Grand potential of free fermions on the floret pentagonal lattice at T = 1

The infinite floret pentagonal lattice has sites A to I in each cell (r₁,r₂). The bonds are A–B, A–D, A–I(0,−1), B–E, B–H(1,−1), C–D, C–F(−1,0), C–H(0,−1), D–H, E–F, E–H, F–G, G–H(1,0), G–I, H–I and their translates, where a bare letter means cell 0. Spinless fermions hop with the one-particle matrix h, whose elements are −1 on every bond, with site energies 0 on A, B, C, D, E, F, G, I and 2 on H measured from the chemical potential. With Boltzmann's constant 1, bound W = 1/9 − T ln 2 − Ω, where Ω is the grand potential per site.

Bounds are rounded outwards (lower ones down, upper ones up), and the gaps between them come from the printed numbers.

Over h's eigenvalues ε, Ω = ⟨ε⟩/2 − T⟨ln 2cosh(ε/2T)⟩. So W is the mean of g(x) = ln cosh((1/2)√x) over the spectrum of x = h². As a sum of T ln(1 + x/ν²) over Matsubara frequencies ν, g has derivatives of alternating sign. The absolute entries of h map the site weights (1, 1, 1, 1, 1, 1, 1, 2, 1) to (3, 4, 4, 4, 4, 3, 4, 10, 4), at most 5 times as much, so x ≤ 25.

Summing the squares in a row of hᵏ gives the diagonal of h²ᵏ.
At A and F, h²: 3×1² = 3; h⁴: 3² + 6×1² = 15; h⁶: 3×5² + 21×1² = 96; h⁸: 15² + 3×12² + 3×5² + 6×2² + 27×1² = 783.
At B, C, D, E, G and I, h²: 3×1² = 3; h⁴: 3² + 2² + 9×1² = 22; h⁶: 12² + 2×5² + 4×2² + 21×1² = 231; h⁸: 34² + 22² + 5×14² + 12² + 3×5² + 6×2² + 24×1² = 2887.
At H, h²: 2² + 6×1² = 10; h⁴: 10² + 6×2² + 12×1² = 136; h⁶: 32² + 6×12² + 24×1² = 1912; h⁸: 136² + 6×34² + 12×12² + 12×2² + 18×1² = 27226.

For k = 0, 1, …, the moments mₖ = ⟨xᵏ⟩ begin 1, 34/9, 298/9, 3490/9, 46114/9, 640084/9, 9075418/9, 129989110/9. The means of (25 − x)xᵏ begin 191/9, 184/3, 440, 13712/3, 56974, 2308894/3.

A Gauss, Radau or Lobatto rule replaces the spectrum by a few weighted nodes with the same moments up to order K, fixing none, one or both ends of x's range as nodes. The others are the roots of a polynomial that is orthogonal under the weight which vanishes at those ends. The rule integrates a Hermite interpolant of g, whose remainder has one sign, so rules with a node at 0 give lower bounds and the others upper bounds.
K = 1: Lobatto gives (191/225) g(0) + (34/225) g(25), so W ≥ 0.274.
   Gauss gives g(34/9), so W ≤ 0.413.
K = 2: Radau gives (763/1341) g(0) + (578/1341) g(149/17), so W ≥ 0.361.
   Radau gives 0.9598 g(552/191) + 0.04015 g(25) ≈ 0.312 + 0.073, so W ≤ 0.385.
K = 3: Lobatto gives (697/1375) g(0) + 0.47961 g(165/23) + 0.013485 g(25) ≈ 0 + 0.34171 + 0.02446, so W ≥ 0.3661.
   Gauss, from the roots of 763x² − 10639x + 14928, gives 0.7963 g(1.583) + 0.20365 g(12.361) ≈ 0.14815 + 0.22280, so W ≤ 0.3710.
K = 4: Radau, from the roots of 622x² − 10997x + 32539, gives 0.35618 g(0) + 0.51016 g(3.7574) + 0.133660 g(13.9226) ≈ 0 + 0.20943 + 0.15988, so W ≥ 0.36931.
   Radau, from the roots of 18819x² − 236294x + 292728, gives 0.761278 g(1.39348) + 0.2349516 g(11.16266) + 0.0037708 g(25) ≈ 0.125551 + 0.237811 + 0.006839, so W ≤ 0.37021.
K = 5: Lobatto, from the roots of 48788x² − 834363x + 2349881, gives 0.3432 g(0) + 0.513064 g(3.55562) + 0.143167 g(13.5462) + 0.0005659 g(25) ≈ 0 + 0.200576 + 0.167793 + 0.001026, so W ≥ 0.36939.
   Gauss, from the roots of 417236x³ − 8312661x² + 34876957x − 18310800, gives 0.529225 g(0.611361) + 0.353220 g(5.02422) + 0.1175548 g(14.28758) ≈ 0.039453 + 0.186717 + 0.143342, so W ≤ 0.36952.

Gaps are relative to the last row's midpoint, W ≈ 0.369.
K | W ≥ | W ≤ | gap/W
6 | 0.369476 | 0.369498 | 0.0060%
7 | 0.3694795 | 0.3694838 | 0.0012%
8 | 0.36948224 | 0.36948309 | 0.00023%
9 | 0.36948238 | 0.36948259 | 5.7×10⁻⁵%
These rules and 20 exact moments took 0.4 s. The high-temperature series begins 17/36 − 149/864 + 349/2592 − 391969/2903040 ≈ 0.2994. Over a range of T, K = 8 gives:
T | W ≥ | W ≤
4 | 0.115484 | 0.115485
2 | 0.217936 | 0.217937
1 | 0.369482 | 0.369484
1/2 | 0.52924 | 0.52948
1/4 | 0.6460 | 0.6506

Now reverse the hopping's sign on the E–F bonds.
The moments become 1, 34/9, 298/9, 3586/9, 16310/3, 701684/9, …, first differing at m₃. With the same K for both models, it takes K = 5 to prove that this lowers Ω, by W ≥ 0.37025 against the old bound, W ≤ 0.36952.